Beyond T2 with three-electron density matrices: chlorine azide (ClNNN) with N1–Cl at 3.4 Å, (6e, 6o)

The model geometry is planar Cs, with these bond lengths in Å: N1–Cl 1.71; N1–N2 1.23; N2–N3 1.13. Angles: N1–N2–N3 180°, Cl–N1–N2 116°. From there N1–Cl is set to 3.4 Å, the pieces moving rigidly. H is the Coulomb Hamiltonian of 6 electrons in the 6 natural orbitals of a ¹A′ CASSCF/cc-pVDZ solution, with 16 inner orbitals (13 a′, 3 a″) kept full. This finite model is defined by its integrals in double precision, and its lower bounds say nothing about the continuum.

Orbitals (Cs labels; main atomic weights):
1 (a′): in-plane π(N–N); N2 2p 60%, N3 2p 29%
2 (a″): mixed π; N3 2p 59%, N1 2p 33%
3 (a′): σ(N1–Cl); Cl 3p 52%, N1 2p 33%
4 (a′): σ*(N1–Cl); Cl 3p 48%, N1 2p 35%
5 (a″): π*(N–N); N2 2p 40%, N3 2p 35%
6 (a′): in-plane π*(N–N); N2 2p 40%, N3 2p 39%

The determinant Φ with occupations |222000⟩ lies at −622.5396 hartree. E is H's lowest singlet eigenvalue, in millihartree (mEh) from there, and −E will be called the correlation energy. How much of the gap that the two-electron conditions leave do the four three-electron conditions close, and which of them matter?

Energy bounds are rounded outwards (lower ones down, upper ones up). The gaps and percentages that follow come from the printed numbers, except the last sentence's shares, which are rounded to add up to 100%.

⟨H⟩ is linear in the one- and two-electron density matrices (the moments), so its minimum under conditions that every state obeys is a lower bound, here certified in interval arithmetic. The minimizing moments are called the optimum. With annihilators a, occupations n = a†a and their total N, ⟨B†B⟩ ≥ 0 for any linear combination B of monomials aa (D), a†a† (Q) or a†a (G). For aaa (T1) or a†aa (T2), the three-electron terms cancel in ⟨B†B + BB†⟩ ≥ 0. The moments are spin-invariant, and obey the sum rules ⟨X(N − 6)⟩ = ⟨XS_z⟩ = 0 for X = 1 or a†a.

Full CI (95 ¹A′ functions) gives a state Ψ with the leading weights |222000⟩ 0.520, |220200⟩ 0.397, |121101⟩ 0.021, |202020⟩ 0.012, |200220⟩ 0.0094, |022002⟩ 0.0066. With such a weight, Φ may lie well above the Hartree–Fock determinant, which would make relative gaps look smaller. Ψ proves E ≤ −259.2226 and is numerically exact, so a lower bound's gap to that is its own slack. With two-electron moments alone:
conditions | E ≥ | gap | gap over −E | seconds
DQG | −274.50 | 15.2774 | 5.9% | 0.2
DQG+T1 | −263.90 | 4.6774 | 1.8% | 0.3
DQG+T1+T2 | −260.644 | 1.4214 | 0.55% | 1.5

T1 and T2 each ask only that a sum of two squares be positive. With three-electron moments as further unknowns, each square can be held positive alone: ⟨B†B⟩ ≥ 0 for B of type aaa (D3) and a†a†a† (Q3), which add up to T1, and a†aa (E3) and a†a†a (F3), which add up to T2. The sum rules, now also with X = a†a†aa, tie the 20 electron triples to the 15 pairs. The unknowns grow from 204 to 1,579, and the new conditions are matrices of these sizes, by spatial symmetry.
operators | a′ | a″
D3, Q3, spin 1/2 | 36 | 34
D3, Q3, spin 3/2 | 8 | 12
E3, F3, spin 1/2 | 112 | 104
E3, F3, spin 3/2 | 44 | 46

Each line below adds some of them to DQG+T1+T2. An eigenvalue is the least value of a condition's mean square over B with coefficients of norm 1, and the last column has those below −10⁻⁵ of the conditions left out, at the optimum found. That optimum is uncertified. Its three-electron moments do not enter ⟨H⟩ and need not be unique, so one violated inequality can sometimes be mended at no cost, even where the whole condition cannot.
added | E ≥ | gap over −E | share of the DQG+T1+T2 gap closed | seconds | eigenvalues
D3 and Q3 | −260.623 | 0.54% | 1.5% | 8.2 | E3 −0.011, F3 −0.011
E3 | −259.4139 | 0.074% | 87% | 10 | D3 −0.00011, Q3 −0.00075, F3 −0.0012
F3 | −259.501 | 0.11% | 80% | 9.6 | D3 −0.00042, Q3 −0.00008, E3 −0.0011
E3 and F3 | −259.2659 | 0.017% | 97% | 9.7 | D3 −0.00003, Q3 −0.00003
all four | −259.2604 | 0.015% | 97% | 13 | –

With D3 and Q3, the optimum violates F3, for example on orbitals 1 [in-plane π(N–N)], 2 [mixed π], 3 [σ(N1–Cl)], 4 [σ*(N1–Cl)], 5 [π*(N–N)] and 6 [in-plane π*(N–N)]. Take B₁ = a†₄↑a†₆↑a₃↓, B₂ = a†₃↑a†₆↑a₄↓, B₃ = a†₄↑a†₆↑a₄↓ and B₄ = a†₁↑a†₂↑a₅↓.
rounded mean of | Ψ | optimum
B₁†B₁ = n₃↓(1−n₄↑)(1−n₆↑) = n₃↓ − n₃↓n₄↑ − n₃↓n₆↑ + n₃↓n₄↑n₆↑ | 0.53587 | 0.53522
B₂†B₂ = (1−n₃↑)n₄↓(1−n₆↑) | 0.40919 | 0.40883
B₃†B₃ = (1−n₄↑)n₄↓(1−n₆↑) | 0.00415 | 0.00435
B₄†B₄ = (1−n₁↑)(1−n₂↑)n₅↓ | 0.00212 | 0.00150
B₁†B₂ = −(1−n₆↑)a†₃↑a†₃↓a₄↓a₄↑ | 0.46649 | 0.46580
B₁†B₃ = (1−n₄↑)(1−n₆↑)a†₃↓a₄↓ | −0.00802 | −0.00810
B₁†B₄ = a†₃↓a₆↑a₄↑a†₁↑a†₂↑a₅↓ = −a†₁↑a†₂↑a†₃↓a₆↑a₅↓a₄↑ | 0.00034 | 0.00131
B₂†B₃ = −n₄↓(1−n₆↑)a†₄↑a₃↑ | −0.00547 | −0.00526
B₂†B₄ = a†₄↓a₆↑a₃↑a†₁↑a†₂↑a₅↓ = −a†₁↑a†₂↑a†₄↓a₆↑a₅↓a₃↑ | 0.00030 | −0.00041
B₃†B₄ = a†₄↓a₆↑a₄↑a†₁↑a†₂↑a₅↓ = −a†₁↑a†₂↑a†₄↓a₆↑a₅↓a₄↑ | −0.00005 | 0.00178
For B = 6B₁ − 7B₂ + 7B₃ − 11B₄, the last column gives ⟨B†B⟩ = 36×0.53522 + 49×0.40883 + 49×0.00435 + 121×0.00150 − 84×0.46580 − 84×0.00810 − 132×0.00131 + 98×0.00526 − 154×0.00041 − 154×0.00178 = −0.10706, against 0.48774 in Ψ. T2 lets this pass, because the optimum's ⟨BB†⟩ is about 113, which makes up for it. Imposing this 4×4 block alone gains next to nothing.

With F3, the optimum violates E3, for example on orbitals 1 [in-plane π(N–N)], 2 [mixed π], 3 [σ(N1–Cl)], 4 [σ*(N1–Cl)], 5 [π*(N–N)] and 6 [in-plane π*(N–N)]. Take B₁ = a†₄↓a₆↑a₁↑, B₂ = a†₃↓a₆↑a₁↑, B₃ = a†₄↓a₅↑a₂↑ and B₄ = a†₃↓a₅↑a₂↑.
rounded mean of | Ψ | optimum
B₁†B₁ = n₁↑(1−n₄↓)n₆↑ = n₁↑n₆↑ − n₁↑n₄↓n₆↑ | 0.003631 | 0.003620
B₂†B₂ = n₁↑(1−n₃↓)n₆↑ | 0.002888 | 0.002908
B₃†B₃ = n₂↑(1−n₄↓)n₅↑ | 0.000300 | 0.000249
B₄†B₄ = n₂↑(1−n₃↓)n₅↑ | 0.000233 | 0.000200
B₁†B₂ = −n₁↑n₆↑a†₃↓a₄↓ | −0.002777 | −0.002732
B₁†B₃ = (1−n₄↓)a†₁↑a†₆↑a₅↑a₂↑ | 0.000236 | 0.000226
B₁†B₄ = a†₁↑a†₆↑a₄↓a†₃↓a₅↑a₂↑ = −a†₁↑a†₃↓a†₆↑a₅↑a₄↓a₂↑ | −0.000003 | −0.000013
B₂†B₃ = a†₁↑a†₆↑a₃↓a†₄↓a₅↑a₂↑ = −a†₁↑a†₄↓a†₆↑a₅↑a₃↓a₂↑ | 0.000001 | 0.000009
B₂†B₄ = (1−n₃↓)a†₁↑a†₆↑a₅↑a₂↑ | 0.000192 | 0.000164
B₃†B₄ = −n₂↑n₅↑a†₃↓a₄↓ | −0.000121 | −0.000164
For B = B₁ + B₂ − 3B₃ − 3B₄, the last column gives ⟨B†B⟩ = 0.003620 + 0.002908 + 9×0.000249 + 9×0.000200 − 2×0.002732 − 6×0.000226 + 6×0.000013 − 6×0.000009 − 6×0.000164 − 18×0.000164 = −0.000163, against 0.001028 in Ψ. T2 lets this pass, because the optimum's ⟨BB†⟩ is about 0.0028, which makes up for it. Imposing this 4×4 block alone gains next to nothing.

The optima can be compared with Ψ. In this selection, n with no arrow counts both spins, and S is an orbital's spin.
rounded mean of | Ψ | all four | DQG+T1+T2 | DQG
n₁ | 1.937 | 1.937 | 1.935 | 1.927
n₂ | 1.926 | 1.925 | 1.922 | 1.894
n₃ | 1.127 | 1.128 | 1.127 | 1.135
n₄ | 0.869 | 0.869 | 0.869 | 0.877
n₅ | 0.074 | 0.074 | 0.078 | 0.089
n₆ | 0.068 | 0.068 | 0.069 | 0.077
a†₄↑a†₄↓a₃↓a₃↑ | −0.474 | −0.474 | −0.474 | −0.470
a†₅↑a†₅↓a₂↓a₂↑ | −0.152 | −0.152 | −0.153 | −0.151
a†₆↑a†₆↓a₁↓a₁↑ | −0.108 | −0.108 | −0.110 | −0.157
S₃·S₆ | −0.016 | −0.016 | −0.016 | −0.009
S₂·S₅ | −0.016 | −0.016 | −0.016 | −0.023

So −259.2604 ≤ E ≤ −259.2226. The three-electron conditions divide the gap by about 1.4214/0.0378 = 38, for 8.7 times the run time. What is left is the sum of the certificate's squares in Ψ. In the one found, before rounding, E3 holds 49%, F3 holds 44%, Q3 holds 4% and D3 holds 3%.